Critical couplings of the tail 1/r³ outside a hard core in two dimensions, from Birman–Schwinger traces

In the continuum in two dimensions, H = −∇² − g v(r) (ħ = 1, mass ½), with v(r) = 1/r³ outside a hard core at r = 1, where the wavefunction vanishes. Bound states with |m| = 1 appear at couplings g₁ < g₂ < …. Bound the first two from the sums Tₙ = Σⱼ gⱼ⁻ⁿ, then repeat for |m| = 2 and for |m| = 3.

Bounds are rounded outwards (lower ones down, upper ones up). Percentages come from the printed numbers.

At zero energy the decaying radial function is f/r, with f″ − f′/r = −g v f and f(∞) = 1. It fits the core when the Jost function D(g) = f(1) vanishes. In f = Σ(−g)ⁿfₙ, with f₀ = 1, the step from v fₙ to fₙ₊₁ turns r^(−p) into r^(2−p)/((p − 2)p). With D = Σ(−g)ⁿdₙ:

v f₀ = 1/r³
f₁ = 1/(3r)
d₁ = 1/3 ≈ 0.3333333
v f₁ = 1/(3r⁴)
f₂ = 1/(24r²)
d₂ = 1/24 ≈ 0.04166667
v f₂ = 1/(24r⁵)
f₃ = 1/(360r³)
d₃ = 1/360 ≈ 0.002777778
v f₃ = 1/(360r⁶)
f₄ = 1/(8640r⁴)
d₄ = 1/8640 ≈ 0.0001157407
d₅ = 1/302400, d₆ = 1/14515200

Decimals are shown rounded, and later steps use unrounded values. D is the determinant Π(1 − g/gⱼ) of a positive kernel, so T₁ = d₁, T₂ = d₁T₁ − 2d₂, and so on by Newton's identities:

T₂ = 1/9 − 1/12 = 1/36 ≈ 0.02777778
T₃ = 1/108 − 1/72 + 1/120 = 1/270 ≈ 0.003703704
T₄ = 1/810 − 1/864 + 1/1080 − 1/2160 = 7/12960 ≈ 0.0005401235
T₅ ≈ 0.00008083480, T₆ ≈ 0.00001220177

Positivity means Tₙ^(−1/n) < g₁ < Tₙ₋₁/Tₙ. By Bonferroni's inequalities, the first zero of D cut off at order n is a lower bound for odd n and an upper one for even n. A validated node count gives 6.59365 < g₁ < 6.59366, and brackets give each printed bound's relative error, from the middle of that interval.

n | Tₙ^(−1/n) | Tₙ₋₁/Tₙ | zero at order n
1 | 3.00 (55%) | none | 3.00 (55%)
2 | 6.00 (9.0%) | 12.00 (82%) | none
3 | 6.46 (2.0%) | 7.50 (14%) | 5.22 (21%)
4 | 6.559 (0.53%) | 6.86 (4.0%) | none
5 | 6.5838 (0.15%) | 6.682 (1.3%) | 6.48 (1.7%)
6 | 6.5906 (0.046%) | 6.625 (0.48%) | 6.608 (0.22%)

Four traces also define a 2×2 Ritz problem, (T₁ − gT₂)(T₃ − gT₄) = (T₂ − gT₃)², or g² − 60g + 360 = 0. Its roots G₁ ≈ 6.7621 and G₂ ≈ 53.238 give g₁ ≤ 6.77, 1.5 times closer than T₃/T₄, and g₂ ≤ 53.3. Taking G₂⁻⁴ ≈ 1.24×10⁻⁷ out of T₄ raises that trace's bound from 6.55959 to g₁ ≥ 6.55996, which removes 1.1% of its error. Taking G₁⁻² ≈ 0.021869 out of T₂ gives g₂ ≥ 13.0, which is 27% below the node count's g₂ ≈ 17.712.

For |m| = 2, the divisor is (p − 2)(p + 2):
v f₀ = 1/r³
f₁ = 1/(5r)
d₁ = 1/5 = 0.2
v f₁ = 1/(5r⁴)
f₂ = 1/(60r²)
d₂ = 1/60 ≈ 0.01666667
v f₂ = 1/(60r⁵)
f₃ = 1/(1260r³)
d₃ = 1/1260 ≈ 0.0007936508
v f₃ = 1/(1260r⁶)
f₄ = 1/(40320r⁴)
d₄ = 1/40320 ≈ 0.00002480159
T₂ = 1/25 − 1/30 = 1/150 ≈ 0.006666667
T₃ = 1/750 − 1/300 + 1/420 = 1/2625 ≈ 0.0003809524
T₄ = 1/13125 − 1/9000 + 1/6300 − 1/10080 = 31/1260000 ≈ 0.00002460317
Then g² − 126g + 1680 = 0, so 14.19 ≤ g₁ ≤ 15.16 and, from T₃, 22.0 ≤ g₂ ≤ 110.9.

For |m| = 3, the divisor is (p − 2)(p + 4):
v f₀ = 1/r³
f₁ = 1/(7r)
d₁ = 1/7 ≈ 0.1428571
v f₁ = 1/(7r⁴)
f₂ = 1/(112r²)
d₂ = 1/112 ≈ 0.008928571
v f₂ = 1/(112r⁵)
f₃ = 1/(3024r³)
d₃ = 1/3024 ≈ 0.0003306878
v f₃ = 1/(3024r⁶)
f₄ = 1/(120960r⁴)
d₄ = 1/120960 ≈ 8.267196×10⁻⁶
T₂ = 1/49 − 1/56 = 1/392 ≈ 0.002551020
T₃ = 1/2744 − 1/784 + 1/1008 = 1/12348 ≈ 0.00008098477
T₄ = 1/86436 − 1/43904 + 1/21168 − 1/30240 = 41/13829760 ≈ 2.964621×10⁻⁶
Then g² − 216g + 5040 = 0, so 24.10 ≤ g₁ ≤ 26.7 and, from T₃, 32.9 ≤ g₂ ≤ 190.

In these two cases node counts give g₁ ≈ 14.396 and 24.682, and g₂ ≈ 30.607 and 46.167, so g₂/g₁ goes from 2.69 to 2.13 and 1.87. Bargmann's 1/T₁ now falls short of g₁ by 65% and 72%, and T₂^(−1/2) by 15% and 20%. These intervals don't order the second |m| = 1 level and the first |m| = 3 level, which the node count puts at g ≈ 17.712 and 24.682.